Two electrons in a triple well, in one dimension

Two electrons (ħ = m = 1) move in the continuum on the whole line, in the potential v(x) = −2 exp(−(x + 2)²) − 2.5 exp(−x²) − 2 exp(−(x − 2)²). They have the softened Coulomb repulsion w(r) = 2/√(r² + 1). E is the lowest singlet, and E′ the lowest triplet.

Bounds, including those on v, orbital energies and Onsager's cost, are rounded outwards (lower ones down, upper ones up). Gaps and the percentage recovered come from the printed numbers.

Cutting the line at ±8 with Neumann conditions can only lower E, and v ≥ −0.001 outside. With one or two electrons out there, their repulsion dropped and the rest bounded as below, the energy is at least −1.947 − 0.001 = −1.948 or −2 × 0.001 = −0.002. So a lower bound for |x| < 8 holds on the whole line, up to −1.948.

Inside the cuts, orbitals 1 to 4 have energies of at least −1.947, −1.420, −1.049, −0.283. Dropping w gives E ≥ −2 × 1.947 = −3.894.

Onsager: w is positive definite, so the two electrons with countercharges 0.5, 0.9 and 0.5 at −2, 0 and 2 have energy ≥ 0, self-terms included. In place of their repulsion, v gains 0.5w(|x + 2|) + 0.9w(|x|) + 0.5w(|x − 2|), at a cost of ½(2 + 0.5² + 0.9² + 0.5²)w(0) + 0.9w(2) + 0.25w(4) ≤ 4.237. The new levels inside the cuts give E ≥ 2 × 0.407 − 4.237 = −3.423, recovering 39% of w's effect (about 1.22).

A preliminary trial state gives E ≤ −2.67. Bazley's inequality w ≥ P[P(w + c)⁻¹P]⁻¹P − c holds for any projection P and shift c > 0. If P keeps the orbital products with energy under the cutoff −2.67 + c, all others stay at or above −2.67, and a finite matrix gives the bound. For the orbitals (1,1) alone, ⟨w⟩ ≈ 1.444 would become 1/0.4887 − 0.7 ≈ 1.346 at c = 0.7. The cutoff −1.97 keeps seven singlets and gives −2.673. The best trial state's main configurations in the first eight orbitals have these uncertified weights.
orbitals | energy | in that matrix's lowest state | in the best trial state
(1,1) | −2 × 1.947 = −3.894 | 0.7245 | 0.7215
(1,3) | −1.947 − 1.049 = −2.996 | 0.1678 | 0.1690
(2,2) | −2 × 1.420 = −2.840 | 0.1077 | 0.1089
(2,4) | −1.420 − 0.283 = −1.703 | left out | 0.0003
all others | – | under 0.0005 | 0.0003

Rayleigh–Ritz with walls at ±8 gives upper bounds, and gaps are relative to w's effect, 1.22.
c | cutoff | Neumann states | lower | upper | gap | time
0.7 | −1.97 | 7 | −2.6729 | −2.6706 | 0.19% | 70 ms
1.5 | −1.17 | 17 | −2.67242 | −2.67184 | 0.048% | 70 ms
3 | 0.33 | 43 | −2.67227 | −2.67210 | 0.014% | 80 ms
10 | 7.33 | 197 | −2.6722257 | −2.6722218 | 0.00032% | 0.15 s
At the fixed cutoff 0.33, c = 0.15 gives −2.672585, c = 1.5 gives −2.672343, c = 3 gives −2.672266 and c = 3.3 gives only the omitted states' 0.33 − 3.3 = −2.97. Altogether −2.6722257 ≤ E ≤ −2.6722218.

The same method encloses the other state.
state | bound without w (inside the cuts) | main orbitals and weight | lower | upper | minus E
lowest triplet | −3.367 | (1,2), 92% | −2.5596666 | −2.5596624 | [0.1125552, 0.1125633]

Other repulsions give:
w | E | E′ − E
0.2/√(r² + 1) | [−3.75101, −3.75100] | [0.47228, 0.47230]
0.5/√(r² + 1) | [−3.54353, −3.54352] | [0.39379, 0.39381]
1/√(r² + 1) | [−3.21938, −3.21937] | [0.27628, 0.27630]
3/√(r² + 1) | [−2.25183, −2.25182] | [0.04017, 0.04019]